Local energies for hard-core bosons on a graph of six sites and eight bonds

The bonds ⟨ij⟩ are 1–2, 1–3, 1–4, 2–5, 3–5, 4–5, 4–6, 5–6. N bosons, at most one to a site, have H = Σ [V nᵢnⱼ − t(bᵢ†bⱼ + bⱼ†bᵢ)]. Enclose the lowest eigenvalue E₀ for
  (a) N = 4; t = 3; V = 2
  (b) N = 4; t = 2; V = 3

Bounds are rounded outwards (lower ones down, upper ones up). Percentages come from the rounded numbers as printed.

(a) No off-diagonal element is positive, so by Perron–Frobenius some ground state is nonnegative and has every symmetry. Up to the site permutation (2 3), the amplitudes (with their weights) are ψ₁ on 111100 (1), ψ₂ on 111010 (1), ψ₃ on 111001 (1), ψ₄ on 110110 (2), ψ₅ on 110101 (2), ψ₆ on 110011 (2), ψ₇ on 100111 (1), ψ₈ on 011110 (1), ψ₉ on 011101 (1), ψ₁₀ on 011011 (1), ψ₁₁ on 010111 (2). The weight w counts the configurations that share an amplitude. H is symmetric for the squared norm Σ wψ², and ⟨H⟩ = Σ wψ(Hψ)/Σ wψ². On the amplitudes, H acts as
  (Hψ)₁ = 6ψ₁ − 3ψ₂ − 3ψ₃ − 6ψ₄
  (Hψ)₂ = −3ψ₁ + 8ψ₂ − 3ψ₃ − 3ψ₈
  (Hψ)₃ = −3ψ₁ − 3ψ₂ + 4ψ₃ − 6ψ₆ − 3ψ₉
  (Hψ)₄ = −3ψ₁ + 8ψ₄ − 3ψ₅ − 3ψ₆ − 3ψ₈
  (Hψ)₅ = −3ψ₄ + 6ψ₅ − 3ψ₆ − 3ψ₇ − 3ψ₉
  (Hψ)₆ = −3ψ₃ − 3ψ₄ − 3ψ₅ + 6ψ₆ − 3ψ₁₀ − 3ψ₁₁
  (Hψ)₇ = −6ψ₅ + 8ψ₇ − 6ψ₁₁
  (Hψ)₈ = −3ψ₂ − 6ψ₄ + 6ψ₈ − 3ψ₉ − 3ψ₁₀
  (Hψ)₉ = −3ψ₃ − 6ψ₅ − 3ψ₈ + 2ψ₉ − 3ψ₁₀ − 6ψ₁₁
  (Hψ)₁₀ = −6ψ₆ − 3ψ₈ − 3ψ₉ + 6ψ₁₀
  (Hψ)₁₁ = −3ψ₆ − 3ψ₇ − 3ψ₉ + 8ψ₁₁
The row sums are −6, −1, −11, −4, −6, −9, −4, −9, −19, −6, −1, so E₀ ≥ −19 (Gershgorin).

For any positive ψ, the lowest level is a weighted average of the entry-by-entry ratios Hψ/ψ, as the overlap of ψ with that nonnegative ground state shows. So the least ratio is a lower bound (Barta), while ⟨H⟩ is an upper bound. ψ = (2, 2, 4, 2, 3, 3, 2, 3, 6, 3, 2) gives Hψ = (−18, −11, −32, −17, −21, −24, −14, −27, −48, −27, −17), with ratios −9, −5.5, −8, −8.5, −7, −8, −7, −9, −8, −9, −8.5. The least gives E₀ ≥ −9, and ⟨H⟩ = (−36 − 22 − 128 − 68 − 126 − 144 − 28 − 81 − 288 − 81 − 68)/(4 + 4 + 16 + 8 + 18 + 18 + 4 + 9 + 36 + 9 + 8) = −535/67 ≤ −7.9850.

ψ = (7, 6, 13, 7, 9, 10, 6, 11, 20, 11, 7) gives Hψ = (−57, −45, −107, −55, −75, −81, −48, −87, −161, −87, −52), with ratios of about −8.14, −7.5, −8.23, −7.86, −8.33, −8.1, −8, −7.91, −8.05, −7.91, −7.43. The least gives E₀ ≥ −25/3 ≥ −8.3334, and ⟨H⟩ = (−399 − 270 − 1391 − 770 − 1350 − 1620 − 288 − 957 − 3220 − 957 − 728)/(49 + 36 + 169 + 98 + 162 + 200 + 36 + 121 + 400 + 121 + 98) = −1195/149 ≤ −8.0201.

Hence −8.3334 ≤ E₀ ≤ −8.0201, a gap of 3.1% of the trial energy's depth below the best unsymmetrized configuration (at 2). Numerically (uncertified) E₀ ≈ −8.0235, so the lower bound has 99% of the slack.

(b) Now
  (Hψ)₁ = 9ψ₁ − 2ψ₂ − 2ψ₃ − 4ψ₄
  (Hψ)₂ = −2ψ₁ + 12ψ₂ − 2ψ₃ − 2ψ₈
  (Hψ)₃ = −2ψ₁ − 2ψ₂ + 6ψ₃ − 4ψ₆ − 2ψ₉
  (Hψ)₄ = −2ψ₁ + 12ψ₄ − 2ψ₅ − 2ψ₆ − 2ψ₈
  (Hψ)₅ = −2ψ₄ + 9ψ₅ − 2ψ₆ − 2ψ₇ − 2ψ₉
  (Hψ)₆ = −2ψ₃ − 2ψ₄ − 2ψ₅ + 9ψ₆ − 2ψ₁₀ − 2ψ₁₁
  (Hψ)₇ = −4ψ₅ + 12ψ₇ − 4ψ₁₁
  (Hψ)₈ = −2ψ₂ − 4ψ₄ + 9ψ₈ − 2ψ₉ − 2ψ₁₀
  (Hψ)₉ = −2ψ₃ − 4ψ₅ − 2ψ₈ + 3ψ₉ − 2ψ₁₀ − 4ψ₁₁
  (Hψ)₁₀ = −4ψ₆ − 2ψ₈ − 2ψ₉ + 9ψ₁₀
  (Hψ)₁₁ = −2ψ₆ − 2ψ₇ − 2ψ₉ + 12ψ₁₁
The row sums are 1, 6, −4, 4, 1, −1, 4, −1, −11, 1, 6, so E₀ ≥ −11.

ψ = (1, 1, 3, 1, 2, 2, 2, 2, 5, 2, 2) gives Hψ = (−3, 0, −4, −2, −2, −2, 8, −2, −15, −4, 6), with ratios of about −3, 0, −1.33, −2, −1, −1, 4, −1, −3, −2, 3. The least gives E₀ ≥ −3, and ⟨H⟩ = (−3 − 12 − 4 − 8 − 8 + 16 − 4 − 75 − 8 + 24)/(1 + 1 + 9 + 2 + 8 + 8 + 4 + 4 + 25 + 4 + 8) = −41/37 ≤ −1.1081.

ψ = (4, 3, 9, 3, 5, 5, 3, 6, 16, 6, 4) gives Hψ = (0, −2, −12, −4, −9, −9, 0, −8, −30, −10, 0), with ratios of about 0, −0.67, −1.33, −1.33, −1.8, −1.8, 0, −1.33, −1.875, −1.67, 0. The least gives E₀ ≥ −15/8 = −1.875, and ⟨H⟩ = (−6 − 108 − 24 − 90 − 90 − 48 − 480 − 60)/(16 + 9 + 81 + 18 + 50 + 50 + 9 + 36 + 256 + 36 + 32) = −906/593 ≤ −1.5278.

Hence −1.875 ≤ E₀ ≤ −1.5278, a gap of 7.7% of the trial energy's depth below the best unsymmetrized configuration (at 3). Numerically E₀ ≈ −1.5590, so the lower bound has 91% of the slack.